The ground-state spin of Cr₇ as a pentagonal bipyramid

All 7 sites are Cr³⁺ (s = 3/2). H = Σ J Sᵢ·Sⱼ over 15 bonds (model values, cm⁻¹):
J = 16 on 1–2, 1–5, 2–3, 3–4, 4–5
J = 6 on 1–6, 1–7, 2–6, 2–7, 3–6, 3–7, 4–6, 4–7, 5–6, 5–7
Without diagonalizing, which total spin from 1/2 to 21/2 has the least energy E(S)? M is the total Sᶻ.

Bounds are rounded outwards (lower ones down, upper ones up). Differences and the percentage come from the printed bounds.

Lieb–Mattis fails on the loop 1–2–6–1, with its 3 antiferromagnetic bonds. A best collinear state turns 2, 3, 5 down and frustrates 1–6, 1–7, 2–3, 4–6, 4–7, for an energy −315 + 2×90 = −135 and |M| = 3/2.

S(A) sums the spins on the sites A, and a ⊗ b → c gives the sizes of two spins and of their sum. In a coupled state Sᵢ acts as gᵢS(A) (projection theorem), with g = 1 at first. Joining A to B adds the energy K times the product S(A)·S(B), where K = Σ J gᵢgⱼ over the bonds between them:
  Align S(2,7) to 3: g = 1/2, inner bonds 6×2.25 = 13.5.
  Align S(5,6) to 3: g = 1/2, inner bonds 6×2.25 = 13.5.
  S₄ with S(5,6), 3/2 ⊗ 3 → 3/2: product (3.75 − 3.75 − 12)/2 = −6, K = 16×(1/2) + 6×(1/2) = 11, energy −66; g scales by (3.75 − 6)/3.75 = −3/5 and 8/5.
  S(2,7) with S₃, 3 ⊗ 3/2 → 3/2: product (3.75 − 12 − 3.75)/2 = −6, K = 16×(1/2) + 6×(1/2) = 11, energy −66; g scales by (12 − 6)/3.75 = 8/5 and −3/5.
  S(2,3,7) with S(4,5,6), 3/2 ⊗ 3/2 → 3: product (12 − 3.75 − 3.75)/2 = 2.25, K = 2×6×(4/5)×(4/5) + 16×(−3/5)×(−3/5) + 2×6×(−3/5)×(4/5) = 7.68, energy 17.28; g scales by 1/2 and 1/2.
  S₁ with S(2…7), 3/2 ⊗ 3 → 3/2: product (3.75 − 3.75 − 12)/2 = −6, K = 2×16×(2/5) + 2×6×(2/5) = 17.6, energy −105.6.
So min E ≤ 2×13.5 − 2×66 + 17.28 − 105.6 = −193.32, with S = 3/2. A matrix-product state certifies E(3/2) ≤ −213.89. Any sector with a lower bound above that is out.

Split H − 50M into solvable pieces and their symmetry images, whose minima add up to a lower bound. M′ is a piece's own M:
  10 S₁·S₂ − 10M′ is least at 3/2 ⊗ 3/2 → 0: 10×(−3.75) − 10×0 = −37.5; likewise S₁·S₅, S₂·S₃, S₃·S₄ and S₄·S₅
  1.5 S(1,2,6)² − 7.5M′ is least at spin 3/2: 1.5×3.75 − 7.5×(3/2) = −5.625 [10 images]
Bonds in several pieces get their full J: 10 + 2×3 = 16 on 1–2; 2×3 = 6 on 1–6 (and bonds equivalent by symmetry). The pieces' fields total 2×10 + 4×7.5 = 50 on 1…5; 5×7.5 = 37.5 on 6, 7. The field missing on single spins costs at most 2×12.5×(3/2) = 37.5. Subtract the squares' s(s+1) terms, 168.75. The sum is −5×37.5 − 10×5.625 − 37.5 − 168.75 = −450, so at M = S, E(S) ≥ −450 + 50S. That reaches −213.89 at S ≈ 4.72, and excludes S ≥ 11/2.

A moment bound minimizes ⟨H⟩ requiring only ⟨O†O⟩ ≥ 0 for spin polynomials O of a given degree (at degree 3, scalars and vectors on connected sites), and that S² acts as S(S+1) in the moments used. Optimality adds two facts about a sector's lowest state: ⟨[H, Sᵢ·Sⱼ×Sₖ]⟩ = 0, and ⟨[O, [H, O]]⟩ ≥ 0 for O = Σ c Sᵢ·Sⱼ. Certified bounds on E(S) (costs are for S = 3/2), with a dash where one wasn't run:
S | multiplets | degree 1 (4 moments, <0.1 s) ≥ | degree 2 (29, <0.1 s) ≥ | + optimality (29, 0.1 s) ≥ | + degree 3 (146, 0.6 s) ≥ | trial ≤
1/2 | 210 | −260.24 | −216.56 | −215.80 | −209.92 | −206.53
3/2 | 364 | −266.00 | −220.65 | −220.65 | −216.64 | −213.89
5/2 | 426 | −259.13 | −213.46 | −213.46 | −212.27 | −210.92
7/2 | 400 | −240.43 | −192.46 | – | – | –
9/2 | 315 | −210.07 | – | – | – | –
At S = 1/2 the degree 3 minimization didn't converge, so that bound holds but may be needlessly low.
The spins not listed are already excluded.

Degree 1 removes S = 9/2; degree 2 removes S = 5/2 and 7/2; optimality removes none; degree 3 removes S = 1/2. E(3/2) is enclosed to 2.75 cm⁻¹ (1.3% of 213.89). So the ground state has S = 3/2, as the collinear state suggests. The lowest level of another spin lies between −212.27 + 213.89 = 1.62 and −210.92 + 216.64 = 5.72 cm⁻¹ higher.

Uncertified mean ⟨Sᶻᵢ⟩ at M = S = 3/2 in the last relaxation (trial state in brackets): −0.18 (−0.18) on {1…5}, 1.20 (1.20) on {6,7}.